A particle in a convex heptagon

The vertices are A(0, 0), B(5, 0), C(7, 1), D(7, 2), E(6, 3), F(3, 3) and G(1, 2). Bound the lowest eigenvalue λ of the continuum −∇² with hard walls.

Bounds are rounded outwards (lower ones down, upper ones up), and mean energies are rounded up. Gaps and errors come from the printed bounds.

Each side has a linear function d that vanishes on it, and a point's distance from it is d/|∇d|.

side | function | length | value at (4, 3/2) | length/distance
AB | d₁ = y | 5 | 3/2 | 10/3
BC | d₂ = 2y + 5 − x | √5 | 4 | 5/4
CD | d₃ = 7 − x | 1 | 3 | 1/3
DE | d₄ = 9 − x − y | √2 | 7/2 | 4/7
EF | d₅ = 3 − y | 3 | 3/2 | 2
FG | d₆ = x + 3 − 2y | √5 | 4 | 5/4
GA | d₇ = 2x − y | √5 | 13/2 | 10/13

The area is S = 16.5, the perimeter P = 17.1224, and the last column adds up to Q = 9.5073. As d₁ + d₅ = 3, the inradius is R ≤ 3/(1 + 1) ≤ 1.500. With j = 2.4048255… the first zero of J₀, the classical inequalities for convex regions give:

name | inequality | bound
Hersch | λ ≥ (π/2R)² | 1.096
Makai | λ ≥ (πP/4S)² | 0.6642
Faber–Krahn | λ ≥ πj²/S | 1.101
Pólya–Szegő | λ ≤ j²Q/2S | 1.667
Pólya | λ ≤ (πP/2S)² | 2.658

Next, |∇ψ|² = (1/10)(∂xψ + 3∂yψ)² + (1/10)(3∂xψ − ∂yψ)². The longest chords in these directions are 1×(1, 3) (between F and (2, 0)) and (8/5)×(3, −1) (between G and (29/5, 2/5)). On a chord t×v, the squared derivative along v costs at least π²/t², so λ ≥ π²(1/10 + 5/128) ≥ 1.372.

Barta's bound is the infimum of −∇²φ/φ for a positive φ. With φ = d₁ d₃ d₅^0.9 d₆^0.1 d₇^0.8 that ratio is

0.09/d₅² + 0.45/d₆² + 0.8/d₇² + 1.8/(d₁d₅) + 0.4/(d₁d₆) + 1.6/(d₁d₇) + 0.2/(d₃d₆) + 3.2/(d₃d₇) − 0.36/(d₅d₆) − 1.44/(d₅d₇) − 0.64/(d₆d₇).

Exact Bernstein coefficients on 16 triangles show it to be at least 1.04. At (3.8, 1.8), where d = (1.8, 4.8, 3.2, 3.4, 1.2, 3.2, 5.8), it is 1.043. This bound is below Faber–Krahn's.

Crouzeix–Raviart elements prove λ₂ ≥ 2.46, so Temple's bound is mean − variance/(2.46 − mean). The trial states are d₁d₂d₃d₄d₅d₆d₇ times a polynomial. The mean energy and variance below belong to the polynomial that is best for Temple, and Rayleigh's upper bound has its own.

degree | terms | mean | variance | Temple | Rayleigh | gap/Rayleigh | time
0 | 1 | 1.999 | 3.13 | no bound | 1.999 | – | 7 ms
1 | 3 | 1.650 | 1.65 | no bound | 1.627 | – | 7 ms
2 | 6 | 1.573 | 1.357 | 0.043 | 1.535 | 97% | 9 ms
4 | 15 | 1.543 | 0.9713 | 0.483 | 1.500 | 68% | 10 ms
6 | 28 | 1.532 | 0.727 | 0.748 | 1.492 | 50% | 30 ms
8 | 45 | 1.525 | 0.610 | 0.872 | 1.4882 | 41% | 40 ms

Lehmann–Goerisch with 991 quintic finite-element functions gives 1.485631 ≤ λ ≤ 1.485633. Measured from the latter, Temple's error at degree 8 is about 240 times Rayleigh's. At F, with 153.4°, ψ grows as r^1.17, but these polynomials as r².